Diffusion coefficient of an exclusion process with longer or concerted jumps

Each site of an infinite chain is empty (0) or holds a particle (1). Strings of adjacent sites change at these rates:
0100 ⇌ 0010: 1 both ways
0101 ⇌ 0011: 4 both ways
1100 ⇌ 1010: 4 both ways
1101 ⇌ 1011: 2 both ways
1110 ⇌ 0111: 1/2 both ways
In equilibrium the sites are independent, and 0, 1 have probabilities 3/4, 1/4. Particles are conserved, so there is no gap: if nothing else is conserved, hydrodynamics predicts that a wave of small wave number k relaxes at the rate Dk². Bound the Green–Kubo coefficient D.

Bounds are rounded outwards (lower ones down, upper ones up). Percentages come from the printed bounds, and the one after “at least” is rounded down.

The density is 1/4, and the particle number's variance per site is χ = 3/16. By the Varadhan–Spohn formula, Dχ is the infimum of ΣPc(d + δG)². The sum is over the forward moves, of probability P, rate c and particle displacement d, and δG is the change in any weighted count G of local patterns. G = 0 gives Dχ ≤ (27/256) + (9/256)(4) + (9/256)(4) + (3/256)(2) + (3/256)(1/2)(9) = 237/512, so D ≤ 79/32.

Upper bounds. Let N count a pattern, with * for any site. Scaling one count optimally removes b²/A, where b = ΣPc·d·δG and A = ΣPc·δG². For G = N(1*11) − N(11*1), the flux Pc, in units of 1/2097152, splits by (d, δG) as (1, −1): 241920, (1, 0): 530976, (1, 1): 70848, (1, 2): 16416, (3, −2): 243, (3, −1): 2484, (3, 0): 6834, (3, 1): 2484, (3, 2): 243. The distinct gains from a pattern of up to 4 sites that contains no 0, alone or less its mirror image:
G | b | A | D ≤
N(1*11) | −135/4096 | 0.09077 | 2.405
N(1*11) − N(11*1) | −135/2048 | 0.1837 | 2.343

Lower bounds. Take other reversible rates a, of either sign, on the same moves, such that forward minus backward rates in a window equal h(window less its last site) − h(window less its first). Then ΣPa·δG = 0 for every G, and Cauchy–Schwarz gives Dχ ≥ (ΣPad)²/Σ(Pa²/c).
With each rule padded to 4 sites, take a = 3 for 0100→0010, 7 for 0101→0011, 7 for 1100→1010, 11 for 1101→1011, 4 for 1110→0111. Then h = 3[*1*] + 4[*11] − 4[1*1] + 4[11*] + 4[111], where brackets test a pattern. So Dχ ≥ (69/64)²/(741/256), and D ≥ 529/247.
With each rule padded to 6 sites, take a = 6 for 001000→000100, 7 for 001001→000101, 7 for 101000→100100, 8 for 101001→100101, 20 for 001010→000110, 11 for 001011→000111, 21 for 101010→100110, 12 for 101011→100111, 20 for 011000→010100, 21 for 011001→010101, 11 for 111000→110100, 12 for 111001→110101, 24 for 011010→010110, 15 for 011011→010111, 15 for 111010→110110, 6 for 111011→110111, 9 for 011100→001110, 9 for 011101→001111, 9 for 111100→101110, 9 for 111101→101111. Then h = 6[**1**] + [**1*1] + 14[**11*] − 10[**111] − [*1**1] − 13[*1*1*] + 10[*1*11] + 14[*11**] − [*111*] − [1**1*] + [1*1**] + 10[11*1*] − 10[111**]. So Dχ ≥ (639/256)²/(945/64), and D ≥ 2.250.

Optimizing over all patterns, or all such rates, within a window:
sites | independent choices of a | D ≥ | D ≤ | seconds
2 | – | – | 2.469 | <0.01
3 | – | – | 2.469 | <0.01
4 | 3 | 2.14171 | 2.3427 | <0.01
5 | – | – | 2.3415 | 0.02
6 | 6 | 2.251 | 2.3394 | 0.08
7 | – | – | 2.3394 | 0.5
8 | 16 | 2.3343 | 2.3394 | 2
10 | 54 | 2.3382 | – | 1

So 2.3382 ≤ D ≤ 2.3394, a width of 0.051% of the upper bound. The uncorrelated estimate G = 0 is too high by at least 5.5%. With the same rates at other densities (a on 8 sites, G on 7):
density | bound from G = 0 | D ≥ | D ≤
1/28 | 1.214 | 1.209 | 1.210
1/10 | 1.595 | 1.563 | 1.565
1/2 | 3.875 | 3.631 | 3.649
3/4 | 5.219 | 5.075 | 5.089